Bose–Hubbard model on the zigzag chain at fixed chemical potential: moment bootstrap

Each site of the infinite zigzag chain (short bonds join i to i + 1, and long bonds i to i + 2) holds any number of bosons, n = b†b. A site has 2 short bonds and 2 long bonds.
H = −Σ_short (b_i†b_j + h.c.) − ¼ Σ_long (b_i†b_j + h.c.) + 8 Σ n_i(n_i − 1) − 3 Σ n_i.
Bound e, the lowest energy per site over all particle numbers.

Bounds and proved ranges are rounded outwards (lower ends down, upper ends up). Gaps come from the rounded bounds.

For a first lower bound, dropping (b_i − b_j)†(b_i − b_j) ≥ 0 from every bond leaves 8n(n − 1) − (11/2)n on each site. For n = 0, 1, 2, … this convex function starts 0, −11/2, 5, 63/2, so e ≥ −11/2.

Trial states give the upper bounds −3.0403 from a mean-field product with ⟨n⟩ = 0.93 and |⟨b⟩| = 0.41; −3.2114 from a product of clusters of 4 sites; −3.1911, −3.3017, −3.3023 and −3.3023 from matrix-product states of bond dimension 2, 4, 8 and 12.

The bootstrap works with the moments of a large periodic lattice's ground state, which stays a ground state when averaged over the space group, complex conjugation and the global phase. Let 1 be a neighbour of site 0 across a short bond and 2 be a neighbour across a long bond, and average over the choices. Then
e = −3⟨n⟩ + 8⟨b†²b²⟩ − 2⟨b₀†b₁⟩ − ½⟨b₀†b₂⟩.
Minimizing this under constraints that the ground state obeys gives a lower bound. For any operators O, the matrix ⟨O†O′⟩ is positive (positivity), and ⟨[H, O]⟩ = 0 (stationarity). As no O can lower the energy, the matrix G(O, O′) = ½⟨O†[H, O′] + O′†[H, O]⟩ is positive too (stability). For example,
G(b, b) = 3⟨n⟩ − 16⟨b†²b²⟩ + 2⟨b₀†b₁⟩ + ½⟨b₀†b₂⟩
G(b†, b†) = −3 + 29⟨n⟩ + 16⟨b†²b²⟩ − 2⟨b₀†b₁⟩ − ½⟨b₀†b₂⟩
G(n, n) = 2⟨b₀†b₁⟩ + ½⟨b₀†b₂⟩
G(b², b²) = −10⟨b†²b²⟩ − 32⟨b†³b³⟩ + 4⟨b₀†²b₀b₁⟩ + ⟨b₀†²b₀b₂⟩
G(b†b², b†b²) = −13⟨b†²b²⟩ − 45⟨b†³b³⟩ − 16⟨b†⁴b⁴⟩ + 4⟨b₀†²b₀b₁⟩ + ⟨b₀†²b₀b₂⟩ + 2⟨b₀†³b₀²b₁⟩ + ½⟨b₀†³b₀²b₂⟩
G(b†², b†²) = 20 + 232⟨n⟩ + 202⟨b†²b²⟩ + 32⟨b†³b³⟩ − 8⟨b₀†b₁⟩ − 2⟨b₀†b₂⟩ − 4⟨b₀†²b₀b₁⟩ − ⟨b₀†²b₀b₂⟩
G(b, b†b²) = −13⟨b†²b²⟩ − 16⟨b†³b³⟩ + 2⟨b₀†²b₀b₁⟩ + ½⟨b₀†²b₀b₂⟩

The first rung is positivity for the operators 1, b₀², b₀³, and b, b† and n on site 0 and its 4 neighbours. Later rungs add stationarity and stability, which grow with the moments in use, and these groups of operators with their adjoints (not counting any that the first rung has):
hops (8 operators): b_i†b_j, n_j on bonds at site 0
far (48 operators): b within seven steps
two-step (20 operators): b_i†b_k for two-step paths that contain site 0, other than the hops
cubics (42 operators): b_i, n_i b_i, n_i b_j, b_i†b_j² on the hops' bonds
pairs (17 operators): b_i², b_i b_j there
quartics (25 operators): b_i†²b_i², b_i†²b_i b_j, n_i n_j there
integers: ⟨O†(n₀ − m)(n₀ − m − 1)O′⟩ is positive, for m = 0…3 and O of degree 2 or less
Each dual certificate is checked in interval arithmetic. Its residual is controlled by a priori bounds ⟨b†ᵏbᵏ⟩ ≤ 1.4, 0.47, 0.15, 0.061, … for k = 1, 2, …, which follow from G(bᵏ, bᵏ) ≥ 0.

Each row keeps the earlier constraints. Where there was a choice, the first column shows the gap that each candidate would leave, and the best was taken. Gaps to −3.3023 are relative to the size of the best trial state's hopping energy, which is 0.642.
gap if added | added | moments | largest matrix | e ≥ | gap | seconds (other candidates excluded)
– | first rung | 11 | 6 | −5.5001 | 342% | 0.03
– | stationarity and stability | 17 | 6 | −5.5001 | 342% | 0.02
hops 88%, far 342%, two-step 111%, cubics 18%, pairs 342%, quartics 342%, integers 341%* | cubics | 95 | 26 | −3.4178 | 18% | 0.08
hops 18%, far 14%, two-step 17%, pairs 13%, quartics 18%, integers 9.5% | integers | 132 | 26 | −3.3630 | 9.5% | 0.09
hops 9.4%, far 5.3%, two-step 9.2%, pairs 9.1%, quartics 9.4% | far | 298 | 50 | −3.3362 | 5.3% | 0.6
hops 5.3%, two-step 5.3%, pairs 5.0%, quartics 5.3% | pairs | 335 | 50 | −3.3344 | 5.0% | 1
hops 5.0%*, two-step 5.0%, quartics 4.8% | quartics | 383 | 50 | −3.3334 | 4.8% | 0.7
hops 4.1%, two-step 4.3% | hops | 1099 | 50 | −3.3285 | 4.1% | 5
– | two-step | 1191 | 59 | −3.3200 | 2.8% | 6
The last rung has 175 stationarity equations. Its gap is 31% without stability, 5.0%* without quartics, 4.3% without hops, 4.1% without cubics, 4.1% without two-step, 3.9% without far, 3.7% without integers, 2.9% without stationarity and 2.9% without pairs. An asterisk means that the solver stalled short of the optimum, and the entry is the best that was certified with those constraints or some of them.

Some optimal moments of the first and last rungs follow. They are uncertified, and quantities at an optimum use their unrounded values. Extremizing a moment on the last rung, with the energy held below the best trial state's, proves a range for it. A dash marks a first-rung moment that isn't in e, or a range that wasn't calculated.
moment | first rung | last rung | proved range
⟨n⟩ | 1.000 | 0.987 | 0.945 to 1.002
⟨b†²b²⟩ | 0.000 | 0.044 | 0.038 to 0.050
⟨b₀†b₁⟩ | 1.000 | 0.309 | 0.276 to 0.348
⟨b₀†b₂⟩ | 1.000 | 0.193 | –
⟨n₀n₁⟩ | – | 0.954 | –
⟨b†³b³⟩ | – | 0.001 | –
At the last optimum, G(b, b†b²)² ≤ G(b, b) G(b†b², b†b²) reads 0.234² ≤ 2.96 × 0.111. The bounds leave open whether the density is exactly 1. Maximizing e under the same constraints, with no trial state, gives e ≤ −3.1563. In all, −3.3200 ≤ e ≤ −3.3023. Fitted to the last rung's moments, the operator A ≈ b₀ + 1.63n₀b₀ − 0.48 Σ_short b_j + 0.45 Σ_long b_j + 0.098n₀ Σ_short b_j + 0.03n₀ Σ_long b_j − 3.71 Σ_short n_j b_j + 0.94 Σ_long n_j b_j has ⟨A†A⟩ = 0.0073 before rounding, against 0.99 for its first term alone, so its square is a nearly tight constraint.

With stationarity, stability, cubics, integers and far added, at other chemical potentials:
coefficient of Σ n | e ≥ | trial state's e | ⟨n⟩
1 | −0.419 | −0.368 | 0.29 to 0.55
−7 | −7.330 | −7.302 | 0.992 to 1.017
−11 | −11.46 | −11.30 | 0.99 to 1.29